One electron in CH₄⁹⁺, with neighbouring nuclei 0.8 bohr apart

Nuclei of charges 6, 1, 1, 1 and 1 are fixed at the apex and then round the base of a square pyramid with all edges 0.8 bohr. In atomic units and in the continuum, an electron has h = −∇²/2 − Σ Zₖ/rₖ. Bound its lowest level E.

Final and intermediate bounds are rounded outwards (lower ones down, upper ones up), with their coefficients rounded in the safe direction and distances between nuclei down. Gaps come from the printed bounds.

1. The united atom. With kinetic shares 3/5, 1/10, 1/10, 1/10, 1/10, h is an average of atoms of charge 10, so E ≥ −10²/2 = −50.

2. One function on each nucleus. With K = (κ² − ∇²)/2, each 1/rₖ is K/κ on e^(−κrₖ) and at most K/(2κ) on its K-orthogonal complement (Coulomb Sturmians). In K's inner product their normalized overlap is S = (1 + κd)e^(−κd) at distance d. So h's nth level is at least −κ²/2 if Σ Zₖ + λₙ ≤ 2κ, where λₙ is the nth largest eigenvalue of SₖₗZₗ.
At κ = 8.01, S is at most 0.0123 (d = 0.8) and 0.0012 (d = 0.8√2), and λ₁ is at most the largest row sum with the weights 1, 0.015, 0.015, 0.015, 0.015:
nucleus 1: 6 + 0.06·0.0123 ≤ 6.001
nuclei 2, 3, 4 and 5: 1 + (6.03·0.0123 + 0.015·0.0012)/0.015 ≤ 5.946
As 10 + 6.001 ≤ 2·8.01, E ≥ −8.01²/2 ≥ −32.09.

3. A ball around each nucleus. For any vector field F, −∇² ≥ div F − F². Take F outward, of size Z(1 − x²) with x = r/a, in disjoint balls of radius a, and zero outside. In a ball that leaves the potential −W, with W ≤ Z²(1 − x²)²/2 + 2Zx/a + Σ Zₖ/(dₖ − ax), summed over the other nuclei at distances dₖ. That sum is convex, so it lies below its chord. The resulting quartic is convex for x ≥ 0.6, and below that x² − x⁴/2 ≥ 0.82x². Outside the balls the attraction is harmonic, so it peaks on a surface, where it's below W. Hence E ≥ −max W.
Nucleus 1, a = 0.52: the chord runs from 4/0.8 = 5 to 4/0.28 ≤ 14.29, so
W ≤ 23 + 32.37x − 36x² + 18x⁴ ≤ max(23 + 32.37²/(4·29.52), 37.37) = 37.37.
Nuclei 2, 3, 4 and 5, a = 0.28: the chord runs from 8/0.8 + 1/1.131 ≤ 10.89 to 8/0.52 + 1/0.851 ≤ 16.56, so
W ≤ 11.39 + 12.82x − x² + x⁴/2 ≤ max(11.39 + 0.6·12.82 − 0.36·0.82, 23.71) = 23.71.
So E ≥ −37.37.

4. A trial state. Put e^(−s) at nucleus 1, with s = 6r. Its kinetic energy is (1/2)·6², and its potential is 6·v(s), with v = 1/s − (1/s + 1)e^(−2s).
Charge 6 at the centre: v = 1.
Charge 4 at distance 0.8: s = 4.8 and v ≥ 0.20825.
So E ≤ (1/2)·6² − 6·(6 + 4·0.20825) ≤ −22.99.

Result: −32.09 ≤ E ≤ −22.99. Relative to the trial state's total binding, 22.99, the gaps are 117% (united atom), 39.6% (Sturmians) and 62.5% (balls). The nuclei repel by 28/0.8 + 2/(0.8√2) ≥ 36.76, so the total is at least 4.67, above the −18 of separated nuclei.

Second case. Nuclei of charges 6, 1, 1, 1 and 1 are fixed at the apex and then round the base of a square pyramid with all edges 1.2 bohr.

1. The united atom. As in the last case.

2. A ball around each nucleus.
Nucleus 1, a = 0.78: the chord runs from 4/1.2 ≤ 3.334 to 4/0.42 ≤ 9.524, so
W ≤ 21.334 + 21.58x − 36x² + 18x⁴ ≤ max(21.334 + 21.58²/(4·29.52), 24.914) ≤ 25.28.
Nuclei 2, 3, 4 and 5, a = 0.42: the chord runs from 8/1.2 + 1/1.697 ≤ 7.256 to 8/0.78 + 1/1.277 ≤ 11.04, so
W ≤ 7.756 + 8.546x − x² + x⁴/2 ≤ max(7.756 + 0.6·8.546 − 0.36·0.82, 15.802) ≤ 15.81.
So E ≥ −25.28.

3. A trial state. Put e^(−s) at nucleus 1, with s = 6r. Its kinetic energy is (1/2)·6², and its potential is 6·v(s), with v = 1/s − (1/s + 1)e^(−2s).
Charge 6 at the centre: v = 1.
Charge 4 at distance 1.2: s = 7.2 and v ≥ 0.13888.
So E ≤ (1/2)·6² − 6·(6 + 4·0.13888) ≤ −21.33.

Result: −25.28 ≤ E ≤ −21.33. Relative to the trial state's total binding, 21.33, the gaps are 134% (united atom) and 18.5% (balls). The nuclei repel by 28/1.2 + 2/(1.2√2) ≥ 24.51, so the total is at least −0.77, above the −18 of separated nuclei.

Third case. Nuclei of charges 6, 1, 1, 1 and 1 are fixed at the apex and then round the base of a square pyramid with all edges 3 bohr.

1. The united atom. As in the last case.

2. A ball around each nucleus.
Nucleus 1, a = 1.95: the chord runs from 4/3 ≤ 1.334 to 4/1.05 ≤ 3.810, so
W ≤ 19.334 + 8.630x − 36x² + 18x⁴ ≤ max(19.334 + 8.630²/(4·29.52), 9.964) ≤ 19.97.
Nuclei 2, 3, 4 and 5, a = 1.05: the chord runs from 8/3 + 1/4.242 ≤ 2.903 to 8/1.95 + 1/3.192 ≤ 4.416, so
W ≤ 3.403 + 3.418x − x² + x⁴/2 ≤ max(3.403 + 0.6·3.418 − 0.36·0.82, 6.321) ≤ 6.33.
So E ≥ −19.97.

3. A trial state. Put e^(−s) at nucleus 1, with s = 6r. Its kinetic energy is (1/2)·6², and its potential is 6·v(s), with v = 1/s − (1/s + 1)e^(−2s).
Charge 6 at the centre: v = 1.
Charge 4 at distance 3: s = 18 and v ≥ 0.055555.
So E ≤ (1/2)·6² − 6·(6 + 4·0.055555) ≤ −19.33.

Result: −19.97 ≤ E ≤ −19.33. Relative to the trial state's total binding, 19.33, the gaps are 159% (united atom) and 3.3% (balls). The nuclei repel by 28/3 + 2/(3√2) ≥ 9.80, so the total is at least −10.17, above the −18 of separated nuclei.